Anticommutators of three-fermion operators for the Hubbard model on an open chain of six sites

The number of electrons is free. H is the hopping below for each spin, plus U(n↑ − ½)(n↓ − ½) on each site. Enclose the lowest eigenvalue E₀ for
  (a) the hopping (−c₁†c₂ − 3c₂†c₃ − 4c₃†c₄ − 3c₄†c₅ − c₅†c₆ + h.c.), with U = 16
  (b) the hopping (−4c₁†c₂ − 2c₂†c₃ − c₃†c₄ − 2c₄†c₅ − 4c₅†c₆ + h.c.), with U = 8, 32, 8, 8, 32, 8 site by site
  (c) the hopping (−4c₁†c₂ − 4c₂†c₃ − 4c₃†c₄ − 4c₄†c₅ − 4c₅†c₆ + h.c.), with U = 8
  (d) the hopping (−4c₁†c₂ − c₂†c₃ − 4c₃†c₄ − c₄†c₅ − 4c₅†c₆ + h.c.), with U = 8, 8, 16, 16, 8, 8 site by site

Bounds are rounded outwards (lower ones down, upper ones up). Percentages come from the rounded numbers as printed.

(a) For the annihilator χ of one site and spin, let ζ = 2n − 1 for the opposite spin there. Let η be (U/8)ζχ plus each neighbour's annihilator times a share of that bond's hopping. Then η†η + ηη† is the number r², the sum of the squared coefficients. With A = rχ + η and B = rχ − η, A†A + BB† = 2r(r + K), where K is the site's shares of the bonds plus half its interaction. So K ≥ −r. Take
  at c₁, η = 2ζc₁ − (1/2)c₂, r² = 4 + 1/4 = 17/4
  at c₂, η = 2ζc₂ − (1/2)c₁ − (3/2)c₃, r² = 4 + 1/4 + 9/4 = 13/2
  at c₃, η = 2ζc₃ − (3/2)c₂ − 2c₄, r² = 4 + 9/4 + 4 = 41/4
  at c₄, η = 2ζc₄ − 2c₃ − (3/2)c₅, r² = 4 + 4 + 9/4 = 41/4
  at c₅, η = 2ζc₅ − (3/2)c₄ − (1/2)c₆, r² = 4 + 9/4 + 1/4 = 13/2
  at c₆, η = 2ζc₆ − (1/2)c₅, r² = 4 + 1/4 = 17/4
Each bond's two shares add up to its hopping, so H is the sum of the K over sites and spins, and E₀ ≥ −2(√17/2 + √26/2 + √41/2 + √41/2 + √26/2 + √17/2) = −2√17 − 2√26 − 2√41 ≥ −31.2505.

For an upper bound, use a product of dimers, between which hopping has mean 0. A dimer with hopping t and repulsions U and U′ has the ground-state energy −√(4t² + (U + U′)²/16), and a lone electron has −U/4. Take the dimers 2–3 and 4–5, and one electron on each remaining site. Then E₀ ≤ −√(36 + 64) − √(36 + 64) − 4 − 4 = −28.

Hence −31.2505 ≤ E₀ ≤ −28, a gap of 81% of the trial energy's depth below the level of separate atoms (at −24). Numerically (uncertified) E₀ ≈ −29.6618, so the upper bound has 51% of the slack.

(b) Take
  at c₁, η = ζc₁ − c₂, r² = 1 + 1 = 2
  at c₂, η = 4ζc₂ − 3c₁ − (3/2)c₃, r² = 16 + 9 + 9/4 = 109/4
  at c₃, η = ζc₃ − (1/2)c₂ − (1/2)c₄, r² = 1 + 1/4 + 1/4 = 3/2
  at c₄, η = ζc₄ − (1/2)c₃ − (1/2)c₅, r² = 1 + 1/4 + 1/4 = 3/2
  at c₅, η = 4ζc₅ − (3/2)c₄ − 3c₆, r² = 16 + 9/4 + 9 = 109/4
  at c₆, η = ζc₆ − c₅, r² = 1 + 1 = 2
So E₀ ≥ −2(√2 + √109/2 + √6/2 + √6/2 + √109/2 + √2) = −4√2 − 2√6 − 2√109 ≥ −31.4365.

Take the dimers 1–2, 3–4 and 5–6. Then E₀ ≤ −√(64 + 100) − √(4 + 16) − √(64 + 100) = −2√5 − 4√41 ≤ −30.0846.

Hence −31.4365 ≤ E₀ ≤ −30.0846, a gap of 22% of the trial energy's depth below the level of separate atoms (at −24). Numerically E₀ ≈ −30.6562, so the lower bound has 58% of the slack.

(c) Take
  at c₁, η = ζc₁ − c₂, r² = 1 + 1 = 2
  at c₂, η = ζc₂ − 3c₁ − (5/2)c₃, r² = 1 + 9 + 25/4 = 65/4
  at c₃, η = ζc₃ − (3/2)c₂ − 2c₄, r² = 1 + 9/4 + 4 = 29/4
  at c₄, η = ζc₄ − 2c₃ − (3/2)c₅, r² = 1 + 4 + 9/4 = 29/4
  at c₅, η = ζc₅ − (5/2)c₄ − 3c₆, r² = 1 + 25/4 + 9 = 65/4
  at c₆, η = ζc₆ − c₅, r² = 1 + 1 = 2
So E₀ ≥ −2(√2 + √65/2 + √29/2 + √29/2 + √65/2 + √2) = −4√2 − 2√29 − 2√65 ≥ −32.5517.

Take the dimers 1–2, 3–4 and 5–6. Then E₀ ≤ −√(64 + 16) − √(64 + 16) − √(64 + 16) = −12√5 ≤ −26.8328.

Hence −32.5517 ≤ E₀ ≤ −26.8328, a gap of 39% of the trial energy's depth below the level of separate atoms (at −12). Numerically E₀ ≈ −30.1853, so the upper bound has 59% of the slack.

(d) Take
  at c₁, η = ζc₁ − 2c₂, r² = 1 + 4 = 5
  at c₂, η = ζc₂ − 2c₁ − (1/2)c₃, r² = 1 + 4 + 1/4 = 21/4
  at c₃, η = 2ζc₃ − (1/2)c₂ − 2c₄, r² = 4 + 1/4 + 4 = 33/4
  at c₄, η = 2ζc₄ − 2c₃ − (1/2)c₅, r² = 4 + 4 + 1/4 = 33/4
  at c₅, η = ζc₅ − (1/2)c₄ − 2c₆, r² = 1 + 1/4 + 4 = 21/4
  at c₆, η = ζc₆ − 2c₅, r² = 1 + 4 = 5
So E₀ ≥ −2(√5 + √21/2 + √33/2 + √33/2 + √21/2 + √5) = −4√5 − 2√21 − 2√33 ≥ −29.5986.

Take the dimers 1–2, 3–4 and 5–6. Then E₀ ≤ −√(64 + 16) − √(64 + 64) − √(64 + 16) = −8√2 − 8√5 ≤ −29.2022.

Hence −29.5986 ≤ E₀ ≤ −29.2022, a gap of 3.0% of the trial energy's depth below the level of separate atoms (at −16). Numerically E₀ ≈ −29.3544, so the lower bound has 62% of the slack.